Using the spin of an open shell in a 2-RDM bound: 7 electrons in 6 orbitals of nitrogen difluoride with its N–F3 bond stretched to 1.75 Å

Nitrogen difluoride (F₂N, SMILES F[N]F, with its heavy atoms numbered from the left), with its N–F3 bond stretched from 1.33 to 1.75 Å. Bond lengths in Å: F1–N 1.33. We keep 7 electrons in 6 atom-centred combinations of ROHF/cc-pVDZ orbitals of the doublet, and freeze the other 18. They are 1 = sp(F1→N), 2 = sp(N→F1), 3 = p(N→F3), 4 = p(F3→N), 5 = s(N), 6 = pz(N).

H = Σ h_pq E_pq + ½ Σ (pq|rs)(E_pq E_rs − δ_qr E_ps), where E_pq = a_p†a_q + b_p†b_q, and a and b annihilate up and down electrons. Our bounds are for this finite model, defined by these rounded integrals, with h_pq = h_qp, (pq|rs) = (qp|rs) = (rs|pq) and all others zero. Repulsion integrals under 3 were replaced by their mean field. All energies are in millihartree.
h11 = −3567, h22 = −4077, h33 = −3871, h44 = −2819, h55 = −4082, h66 = −3760, h12 = −524, h13 = −22, h14 = −9, h15 = −171, h23 = −66, h24 = −15, h25 = −224, h34 = −146, h35 = −159, h45 = −96
(11|11) = 1134, (11|22) = 551, (11|33) = 430, (11|44) = 249, (11|55) = 376, (11|66) = 446, (22|22) = 880, (22|33) = 706, (22|44) = 319, (22|55) = 673, (22|66) = 696, (33|33) = 764, (33|44) = 380, (33|55) = 675, (33|66) = 658, (44|44) = 946, (44|55) = 309, (44|66) = 320, (55|55) = 774, (55|66) = 679, (66|66) = 716
(12|12) = 17, (13|13) = 3, (15|15) = 6, (16|16) = 4, (23|23) = 54, (25|25) = 84, (26|26) = 50, (34|34) = 9, (35|35) = 112, (36|36) = 40, (56|56) = 125
(11|12) = 16, (11|13) = −7, (11|14) = −4, (11|15) = −48, (11|23) = 10, (11|25) = 75, (11|34) = −11, (11|35) = −11, (11|45) = 5, (22|12) = 33, (22|15) = 11, (22|23) = 12, (22|25) = 68, (22|34) = −11, (22|45) = 6, (33|12) = 5, (33|13) = 3, (33|15) = 13, (33|23) = 16, (33|25) = 12, (33|35) = 50, (33|45) = 8, (44|14) = 3, (44|15) = 5, (44|23) = 16, (44|24) = −4, (44|25) = −8, (44|35) = 62, (44|45) = −21, (55|12) = −7, (55|13) = 5, (55|15) = 26, (55|23) = −28, (55|24) = 3, (55|25) = −49, (55|34) = −10, (55|35) = −27, (55|45) = 9, (66|12) = 5, (66|15) = 11, (66|25) = 20, (66|34) = −8, (66|35) = 12, (66|45) = 5
(12|23) = 4, (12|25) = 19, (12|35) = −4, (13|25) = −3, (15|23) = −3, (15|25) = −12, (15|35) = 3, (23|25) = 8, (23|34) = 4, (23|35) = 28, (25|34) = −3, (25|35) = −22, (26|36) = 7, (26|56) = 34, (34|35) = 13, (35|45) = −5, (36|56) = 19

How cheaply can we narrow the window on the energy E of the lowest doublet, and how much comes from its spin alone? The variational 2-RDM (two-electron reduced density matrix) lower bound, or bootstrap, is a semidefinite program. Its unknowns are the one- and two-body moments (expectation values), and it minimizes ⟨H⟩ under conditions that the true state meets. The moments that it finds, the minimizer, need not be those of any state. They can be taken real, and averaged over spin rotations and the changes of orbitals' signs that leave H unchanged. For an open shell, averaging over rotations makes the program smaller but the bound weaker. We start with the sum rules ⟨N⟩ = 7, ⟨E_pq N⟩ = 7⟨E_pq⟩ and ⟨S²⟩ = ¾, and with ⟨O†O⟩ ≥ 0 for every O that removes two electrons (the P condition), adds two (Q) or moves one (G). Our plan from the start is to take the state with Sz = S in place of the average over rotations. In the first step we compare that with some cheap conditions, and then we set a target for the gap. At each later step we try further conditions, going on to larger ones, up to a limit, if none gains much. We shortlist them by their results, and from that list keep the cheapest that meets the target, or else the cheapest that gains at least nine tenths as much as the best.

For orbital 1, say, α1 = a1†a1, β1 = b1†b1, α1′ = 1 − α1, n1 = E11, m1 = 2 − n1, q1 = n1 − 1, S1 is its spin, and s1 projects on single occupation. A configuration lists the number of electrons in each orbital. The upper bound comes from a trial state, here the lowest doublet eigenvector, at −16794.10. Its main configurations, with their weights rounded down, are 111121 37.2%, 201121 24.1%, 110221 15.8%, 200221 8.2%, 021121 5.6%, 020221 2.9%. Numbers are computed in floating point unless they are called proved. Proved bounds are rounded outwards. Unproved energies and gains can be off by 1 in their last digit, as we round them so that they add up. Working uses the printed numbers, an expectation value given without working uses the unrounded moments, and a 0 may be a small number rounded.

Step 1. P, Q and G give −16805.20, which leaves a gap of 11.10. We show a few of the moments, rounded, in units of 10⁻⁴. We mostly pick ones that differ a lot from the trial state's, or that a test below depends on.
moment | meaning | trial state | minimizer
s3 | p(N→F3) singly occupied | 6754 | 6718
q4q6 | excess electrons in p(F3→N) times excess electrons in pz(N) | 0 | 36
S1·S3 | spin correlation of sp(F1→N) and p(N→F3) | −108 | −213
S1·S6 | spin correlation of sp(F1→N) and pz(N) | −179 | −526
S3·S6 | spin correlation of p(N→F3) and pz(N) | 668 | 1075
E25 | an electron from s(N) to sp(N→F1) | 77 | 23
E35² | a pair from s(N) to p(N→F3) | −568 | −827
Against the trial state, the minimizer changes the terms of H that move no electrons by −7.4. Among the others, it saves most on moving a pair from s(N) to p(N→F3) (−2.9), then an electron from s(N) to sp(N→F1) (−2.5), then a pair from s(N) to sp(N→F1) (−2.1).

In this step we search separately for inequalities that involve the total spin, and reserve up to two numbered tests for them, even if other kinds of test promise more. To find the other numbered tests, we scan thousands of simple inequalities and equations at the minimizer, and pick a few that it breaks, favouring short ones with a large estimated gain.

(1) Let T = S1 + S2, the spin of sp(F1→N) and sp(N→F1), and R = S − T. They must couple to spin ½, so T·S = ½(S² + T² − R²) is 0 if T² = 0, and otherwise has these ranges: T² = ¾, −¼ to ¾; T² = 2, −½ to 1. So T² + 3 T·S ≥ 0.
⟨T²⟩ = ⟨¾ s1 + ¾ s2 + 2 S1·S2⟩ = ¾(5680) + ¾(5652) + 2(−4215) = 69
⟨T·R⟩ = ⟨S1·S3 + S1·S4 + S1·S5 + S1·S6 + S2·S3 + S2·S4 + S2·S5 + S2·S6⟩ = −213 + 169 + (−5) + (−526) + 172 + (−214) + (−1) + 415 = −203
With T·S = T² + T·R, ⟨T² + 3 T·S⟩ = ⟨4 T² + 3 T·R⟩ = 4(69) + 3(−203) = −333, which is impossible. The trial state gives 114. Mixing in 333/447 ≈ 74% of the trial state would repair it, so alone it can close at most that much of the gap.

(2) W = 5 S3·S4 − 3 S3·S6 vanishes unless p(N→F3) has an unpaired electron. If only orbital 4 has one too, W ≥ −15/4, and if only 6 has, W ≥ −¾. If both have, W is ½ in the quartet and −4 or 3 in the doublets. So W ≥ −4 s3.
⟨4 s3 + 5 S3·S4 − 3 S3·S6⟩ = 4(6718) + 5(−4953) − 3(1075) = −1118, which is impossible. The trial state gives 319.

Erdahl's T2 condition is ⟨O†O + OO†⟩ ≥ 0 for any sum O of products of a creator followed by two annihilators. The three-body terms cancel.
(3) This tests the spins and occupations of p(N→F3), p(F3→N) and pz(N) with the T2 operators u = a6†a3a4, v = b6†b3a4 and w = b6†a3b4, writing (u,v) for ⟨u†v + vu†⟩.
(u,u) = ⟨α3α4α6′ + α3′α4′α6⟩ = ⟨¼ + ¼ q3q4 − ¼ q3q6 − ¼ q4q6 + ⅓ S3·S4 − ⅓ S3·S6 − ⅓ S4·S6⟩ = 2500 + ¼(−3096) − ¼(−31) − ¼(36) + ⅓(−4953) − ⅓(1075) − ⅓(−978) ≈ 41
(v,v) = ⟨β3α4β6′ + β3′α4′β6⟩ = ⟨¼ + ¼ q3q4 − ¼ q3q6 − ¼ q4q6 − ⅓ S3·S4 − ⅓ S3·S6 + ⅓ S4·S6⟩ = 2500 + ¼(−3096) − ¼(−31) − ¼(36) − ⅓(−4953) − ⅓(1075) + ⅓(−978) ≈ 2691
(w,w) = ⟨α3β4β6′ + α3′β4′β6⟩ = ⟨¼ + ¼ q3q4 − ¼ q3q6 − ¼ q4q6 − ⅓ S3·S4 + ⅓ S3·S6 − ⅓ S4·S6⟩ = 2500 + ¼(−3096) − ¼(−31) − ¼(36) − ⅓(−4953) + ⅓(1075) − ⅓(−978) ≈ 4060
(u,v) = ⟨a3†b6†b3a6⟩ = ⟨−⅔ S3·S6⟩ = −⅔(1075) ≈ −717
(u,w) = ⟨a4†b6†b4a6⟩ = ⟨−⅔ S4·S6⟩ = −⅔(−978) = 652
(v,w) = ⟨−a3†b4†b3a4⟩ = ⟨⅔ S3·S4⟩ = ⅔(−4953) = −3302
For O = 5u + 3v + 2w, (O,O) = 25(41) + 9(2691) + 4(4060) + 30(−717) + 20(652) + 12(−3302) = −6610, which is impossible. The trial state gives 1607.

T1 is like T2, but for products of three annihilators. Braces limit O to some orbitals. Three sets in braces give the orbitals for each of O's three factors. Doublet or quartet limits O to that spin. We can ask that a few orbitals have a positive reduced density matrix, with only the electron numbers and spins that the other orbitals can complete. Its higher moments are new unknowns, shared with any other condition on those orbitals.
A condition's cost is its number of Lagrange multipliers: one for an equation or inequality, and r(r + 1)/2 for each spin block with r rows, which makes 2034 for P, Q and G. Its least eigenvalue is that of its matrix at the current minimizer, in the moments' units, with a row for each distinct product of operators. Its gain is the rise in the bound when we add it and solve again. A density matrix has a row for each allowed state. Higher moments are chosen to make the least eigenvalue as large as possible, even where kept conditions share them.
Instead of averaging over rotations, we can take the member |ψ⟩ of the multiplet with Sz = S. Its up and down moments are then separate unknowns, the sum rules say that N↑ − 4, N↓ − 3 and S₊ = Σ a_p†b_p annihilate it, and each block has one change in Sz instead of one spin.
To search for good orbitals for a type of condition, we estimate the gains of many choices, solve with up to three of the most promising, and list the best. Other candidates may just take the orbitals of a numbered test. In all we solve with 14 conditions, and list 9.
condition | cost | least eigenvalue | gain
(1) alone | 1 | – | 0.14
(1) for every choice of orbitals | 15 | – | 0.14
density matrix of {3,4,6} | 104 | −32 | 1.25
(2) for every choice of orbitals | 120 | – | 0.67
quartet T1 | 210 | −35 | 0.47
T1 on {3,4,5,6} | 220 | −257 | 1.35
T2 on {3,4,6} | 423 | −375 | 1.07
T1 on {3,4}{2,3,4,5}{1,2,4,5,6} | 1008 | −261 | 2.01
P, Q and G for Sz = S | 5772 | – | 6.07
Taking Sz = S gains most in this table, but we put a low cap on the others' cost. Adding all of T1 instead would gain 5.77 at a cost of 2695. As planned, we take Sz = S from now on, and the gap falls to 5.03. We set a target of 1.

Step 2. The unit is now 10⁻⁵.
moment | meaning | trial state | minimizer
m5q6 | holes in s(N) times excess electrons in pz(N) | 0 | 362
α1 − β1 | spin density of sp(F1→N) | −2240 | −3347
α2 − β2 | spin density of sp(N→F1) | 2438 | 3643
S2·S3 | spin correlation of sp(N→F1) and p(N→F3) | 935 | 2396
E35² | a pair from s(N) to p(N→F3) | −5683 | −6986

The negative eigenvalues of the whole T1 matrix, over spin orbitals, add up to −8216 in those units, with most weight on products of the orbitals 123 (8%), 126 (6%), 125 (6%) and 124 (5%). Those of T2 add up to −41347, led by 5†12 (3%), 2†12 (2%), 3†34 (2%) and 1†12 (2%).

(4) This tests the amplitude for moving an electron from s(N) to p(N→F3) with the T1 operators u = b5a6b6 and v = b3a6b6.
(u,u) = ⟨β5α6β6 + β5′α6′β6′⟩ = ⟨β5′ − β5′α6 − β5′β6 + α6β6⟩ = 1156 − 957 − 396 + 125 = −72, which is already impossible
(v,v) = ⟨β3α6β6 + β3′α6′β6′⟩ = ⟨1 − β3 − α6 − β6 + β3α6 + β3β6 + α6β6⟩ = 100000 − 33349 − 98973 − 1113 + 33163 + 217 + 125 = 70
(u,v) = ⟨−b3†b5 + b3†b5α6 + b3†b5β6⟩ = −1469 + 1428 + 133 = 92
For O = 2u − v, (O,O) = 4(−72) + 70 − 4(92) = −586, which is impossible. The trial state gives 0.

(5) In a doublet, the spins of sp(F1→N) and sp(N→F1) are correlated equally along every axis, since 3 S1z S2z − S1·S2 has spin 2, which can't couple ½ to ½.
⟨3 S1z S2z − S1·S2⟩ = ⟨½ α1α2 − ½ β1α2 − ½ α1β2 + a1†b2†b1a2 + ½ β1β2⟩ = ½(567) − ½(30145) − ½(26742) + 27968 + ½(275) = −54.5, which is impossible.

Spin-resolved P, Q and G count only the part of O|ψ⟩ whose spin equals its Sz = M ≥ 0. With O′ = [S₊, O] and O″ = [S₊, O′], its squared norm is ⟨O†O⟩ − ⟨O′†O′⟩/(2M + 2) + ⟨O″†O″⟩/(2(2M + 2)(2M + 3)). The quadrupole sum rules say that all two-body operators of spin 2 have zero expectation in a doublet.
We solve with 12 conditions, and list 9.
condition | cost | least eigenvalue | gain
T1 on {6}{6}{3,5} | 6 | −118 | 0.07
T2 on {1,2} | 116 | 128 | 0.00
quadrupole sum rules | 120 | – | 0.73
density matrix of {1,2,3} | 218 | – | 0.78
T2 on {2,3,4}†{1,2}{1,2} | 252 | −160 | 0.09
spin-resolved Q | 786 | −363 | 0.46
spin-resolved P | 786 | −78 | 0.05
density matrices of {1,2,3}, {1,2,4}, {1,2,5} and {3,4,5} | 872 | – | 1.72
spin-resolved G | 3294 | −452 | 1.26
We keep the density matrices of {1,2,3}, {1,2,4}, {1,2,5} and {3,4,5}, and the gap falls to 3.31.

Step 3. The unit is now 10⁻⁴.
moment | meaning | trial state | minimizer
α2 − β2 | spin density of sp(N→F1) | 244 | 275
α6 − β6 | spin density of pz(N) | 9838 | 9809
S1·S4 | spin correlation of sp(F1→N) and p(F3→N) | 87 | 114
S1·S6 | spin correlation of sp(F1→N) and pz(N) | −179 | −212
E15 | an electron from s(N) to sp(F1→N) | 13 | 59

The negative eigenvalues of T2 add up to −2207, led by 5†12 (2%), 3†34 (2%), 5†25 (2%) and 5†56 (2%).

(6) In a doublet, the spins of s(N) and pz(N) are correlated equally along every axis, since S5·S6 − 3 S5z S6z has spin 2, which can't couple ½ to ½.
⟨S5·S6 − 3 S5z S6z⟩ = ⟨½ α5′α6 − ½ β5′α6 − ½ α5′β6 − a5†b6†b5a6 + ½ β5′β6⟩ = ½(78) − ½(93) − ½(17) − 3 + ½(23) = −7.5, which is impossible.

We solve with 10 conditions, and list 8.
condition | cost | least eigenvalue | gain
T2 on {4,6} | 116 | −1.7 | 0.00
quadrupole sum rules | 120 | – | 0.30
density matrix of {2,5,6} | 218 | – | 0.02
T2 on {6}†{1,2,3}{1,4,5} | 722 | −13 | 0.14
spin-resolved P | 786 | −8.0 | 0.05
spin-resolved Q | 786 | −26 | 0.33
density matrices of {1,2,6}, {1,5,6}, {2,5,6} and {3,4,6} | 872 | – | 0.06
spin-resolved G | 3294 | −29 | 0.74
We keep spin-resolved G, and the gap falls to 2.57.

Step 4.
moment | meaning | trial state | minimizer
α3 − β3 | spin density of p(N→F3) | 1030 | 1045
α6 − β6 | spin density of pz(N) | 9838 | 9814
S1·S3 | spin correlation of sp(F1→N) and p(N→F3) | −108 | −148
S2·S3 | spin correlation of sp(N→F1) and p(N→F3) | 93 | 133
E15 | an electron from s(N) to sp(F1→N) | 13 | 52
Against the trial state, the minimizer changes the terms of H that move no electrons by −0.73. Among the others, it saves most on moving an electron from s(N) to sp(F1→N) (−1.00), then a pair from s(N) to p(N→F3) (−0.67), then a pair from s(N) to sp(N→F1) (−0.57).

The negative eigenvalues of T1 add up to −305, led by 125 (10%), 123 (7%), 124 (5%) and 345 (4%). Those of T2 add up to −1599, led by 5†12 (3%), 1†25 (2%), 2†12 (2%) and 3†34 (2%).

(7) In a doublet, the spins of sp(N→F1) and p(F3→N) are correlated equally along every axis, since S2·S4 − 3 S2z S4z has spin 2, which can't couple ½ to ½.
⟨S2·S4 − 3 S2z S4z⟩ = ⟨−½ α2α4 + ½ β2α4 + ½ α2β4 − a2†b4†b2a4 − ½ β2β4⟩ = −½(2248) + ½(2174) + ½(2656) − 101 − ½(2410) = −15, which is impossible.

T2′ extends T2 by letting each of its two squares add its own single annihilators, on any of the same orbitals, to O.
We solve with 21 conditions, and list 12. From a long list like this one we also drop some at random, but never the best of all.
condition | cost | least eigenvalue | gain
quadrupole sum rules | 120 | – | 0.17
density matrix of {3,4,6} | 218 | – | 0.03
T2 on {1,2}†{3,4}{2,3,4} | 548 | −3.1 | 0.00
T1 on {1,2,3,5} | 620 | −8.5 | 0.22
spin-resolved P | 786 | −1.8 | 0.01
spin-resolved Q | 786 | −6.0 | 0.11
density matrices of {1,4,6}, {2,5,6}, {3,4,6} and {4,5,6} | 872 | – | 0.05
T2 on {6}†{1,4,5}{1,2,3,4} | 960 | −7.5 | 0.08
T2 on {3,4,6} | 1422 | −6.9 | 0.02
T2′ on {3,4,6} | 1896 | −7.5 | 0.02
T1 on {1,2,3,4,5} | 2660 | −22 | 0.85
T2′ on {1,2,5}†{2,3,4}{2,3,4,5} | 5744 | −13 | 0.16
We keep T1 on {1,2,3,4,5}, and the gap falls to 1.72.

Step 5.
moment | meaning | trial state | minimizer
α3 − β3 | spin density of p(N→F3) | 1030 | 1044
α6 − β6 | spin density of pz(N) | 9838 | 9822
S1·S3 | spin correlation of sp(F1→N) and p(N→F3) | −108 | −131
S2·S3 | spin correlation of sp(N→F1) and p(N→F3) | 93 | 115
E25 | an electron from s(N) to sp(N→F1) | 77 | 76

The negative eigenvalues of T1 add up to −57, led by 356 (13%), 266 (8%), 166 (7%) and 366 (7%). Those of T2 add up to −678, led by 5†12 (3%), 3†34 (3%), 4†34 (2%) and 5†56 (2%).

(8) In a doublet, the spins of sp(F1→N) and p(N→F3) are correlated equally along every axis, since S1·S3 − 3 S1z S3z has spin 2, which can't couple ½ to ½.
⟨S1·S3 − 3 S1z S3z⟩ = ⟨−½ α1α3 + ½ β1α3 + ½ α1β3 − a1†b3†b1a3 − ½ β1β3⟩ = −½(2751) + ½(2917) + ½(2156) − 92 − ½(2167) = −14.5, which is impossible.

We solve with 15 conditions, and list 12.
condition | cost | least eigenvalue | gain
quadrupole sum rules | 120 | – | 0.10
density matrix of {2,5,6} | 218 | – | 0.01
T1 on {1,2,3,5} | 620 | 0.46 | 0.00
spin-resolved Q | 786 | −3.1 | 0.05
spin-resolved P | 786 | −0.28 | 0.01
density matrices of {1,4,6}, {1,5,6}, {2,5,6} and {3,4,6} | 872 | – | 0.03
T2 on {3,4,6} | 1422 | −2.8 | 0.01
T2 on {1,2,3,5}†{1,4}{1,2,5} | 4580 | −3.4 | 0.04
T2 on {1,2,3,5} | 8432 | −6.7 | 0.15
all of T1 | 8610 | −8.4 | 0.17
T2′ on {2,3,4,5}†{1,2,4}{2,3,4} | 8790 | −9.5 | 0.40
T2 on {1,2,3,4,5} | 33350 | −15 | 1.24
The last addition has cut the gain of T1 on {1,2,3,5} from 0.22 to 0.00. We keep T2 on {1,2,3,4,5}, and the gap falls to 0.48.

That meets the target. All three spin-resolved conditions and the quadrupole sum rules, in place of our additions, would leave 3.43. Leaving out each addition in turn would lose 0.01, 0.06, 0.02 and 1.24. So spin-resolved G, the costliest that the target can spare, could now be dropped, which would save 3294 and leave a gap of 0.54. For comparison, P, Q and G for Sz = S would leave 2.07 with all of T1 at a cost of 8610, or 0.06 with all of T2′ at a cost of 109632.

For the conditions that we kept, the Lagrange multipliers write H as a constant plus terms with nonnegative expectation values (a sum-of-squares certificate, too long to print). Rounding them and the trial state, checking in exact arithmetic and rounding the result outwards proves −16794.59 ≤ E ≤ −16794.09.
Evaluating the certificate in the trial state shows where the remaining gap is, rounded so as to add up: 0.01 in P, 0.04 in Q, 0.06 in G, 0.02 in the density matrices of {1,2,3}, {1,2,4}, {1,2,5} and {3,4,5}, 0.13 in spin-resolved G, 0.01 in T1 on {1,2,3,4,5} and 0.21 in T2 on {1,2,3,4,5}.